Two electrons in an elliptic quantum dot in a magnetic field

Two electrons in a trap with frequencies 1 and 3, and a magnetic field of cyclotron frequency 1, have the relative Hamiltonian H = p² + ¼[1.25x² + 9.25y²] − 0.5L + λ/r on ℝ², in oscillator units, with λ = 2 and L the angular momentum. E₁ ≤ E₂ ≤ … are its singlet levels that are even under inversion.

Bounds, including ρ, are rounded outwards (lower ones down, upper ones up), and the starting bound on E₅ is lowered by a further 0.001. Gaps come from the printed numbers.

At λ = 0 the modes have frequencies ½[√(4² + 1²) ∓ √(2² + 1²)], so the levels 0.94352(i + ½) + 3.17959(j + ½), with i + j even, begin with 2.0616 at (0, 0), 3.9486 at (2, 0), 5.8356 at (4, 0), 6.1847 at (1, 1) and 7.7227 at (6, 0). The tangent 2/r ≥ 3/1.68 − r²/1.68³ takes 0.8436 off each squared trap frequency, leaving modes 0.3729 and 3.0288. So E₁ ≥ 3.486 from 1.7857 + 0.5 × 0.3729 + 0.5 × 3.0288 and E₂ ≥ 4.232 from 1.7857 + 2.5 × 0.3729 + 0.5 × 3.0288.

Trial functions are rᵏ exp(ilθ) exp(−0.45r²), with θ the angle from the x axis and |l| ≤ k ≤ D, where the two lowest powers of l = 0 enter only as 1 + λr to keep ⟨H²⟩ finite. H sends rᵏ to (l² − k²)rᵏ⁻² + λrᵏ⁻¹ + (1.8k + 1.8 − 0.5l)rᵏ + (1.5025 − 2 cos²θ)rᵏ⁺², and between l = −2, 0 and 2, cos²θ has diagonal 1/2, 1/2, 1/2 and couplings 1/4 and 1/4.

Levels rise with λ, and if Eₙ₊₁ ≥ ρ, a state with mean η < ρ and variance σ² proves Eₙ ≥ η − σ²/(ρ − η). So start from E₅ ≥ 7.721, and raise λ while the Ritz value of E₄ (D = 28) stays under that.
λ | Ritz values just below η | η − σ²/(ρ − η) | from here on
2 | 4.17, 5.58, 7.02 | 7.4701 − (9.9×10⁻⁷)/(7.721 − 7.4701) | E₄ ≥ 7.47

At λ = 2, take ρ = 7.47. On the lowest three Ritz vectors, each negative eigenvalue μ of H − ρ against (H − ρ)² gives one of Lehmann's lower bounds ρ + 1/μ, from E₃ down. E₁'s gap is relative to its Coulomb shift 2.11.
D | functions | E₃ | E₂ | E₁ | σ² for E₁ | gap | time
4 | 12 | [5.10, 7.66] | [4.02, 6.03] | ≤ 4.237 | 0.36 | – | 20 ms
6 | 24 | [5.43, 7.39] | [4.14, 5.73] | [−2.14, 4.19] | 0.11 | 300% | 20 ms
8 | 40 | [5.70, 7.22] | [4.22, 5.63] | [3.92, 4.18] | 0.030 | 12% | 20 ms
12 | 84 | [6.51, 7.05] | [5.560, 5.586] | [4.17049, 4.17097] | 0.0013 | 0.023% | 50 ms
16 | 144 | [6.970, 7.025] | [5.58196, 5.58284] | [4.170877, 4.170890] | 4.1×10⁻⁵ | 0.00062% | 80 ms
24 | 312 | [7.02316, 7.02330] | [5.58274932, 5.58275028] | [4.170888026, 4.170888034] | 2.3×10⁻⁸ | 3.8×10⁻⁷% | 0.24 s
For E₁ alone, ρ = 4.232 would have served too. E₁'s trial state has weights 0.0003, 0.0046, 0.0662, 0.6044, 0.2569, 0.0560, 0.0098, 0.0015, 0.0002 in l = −6, −4, −2, 0, 2, 4, 6, 8, 10, and under 0.0001 in each other l.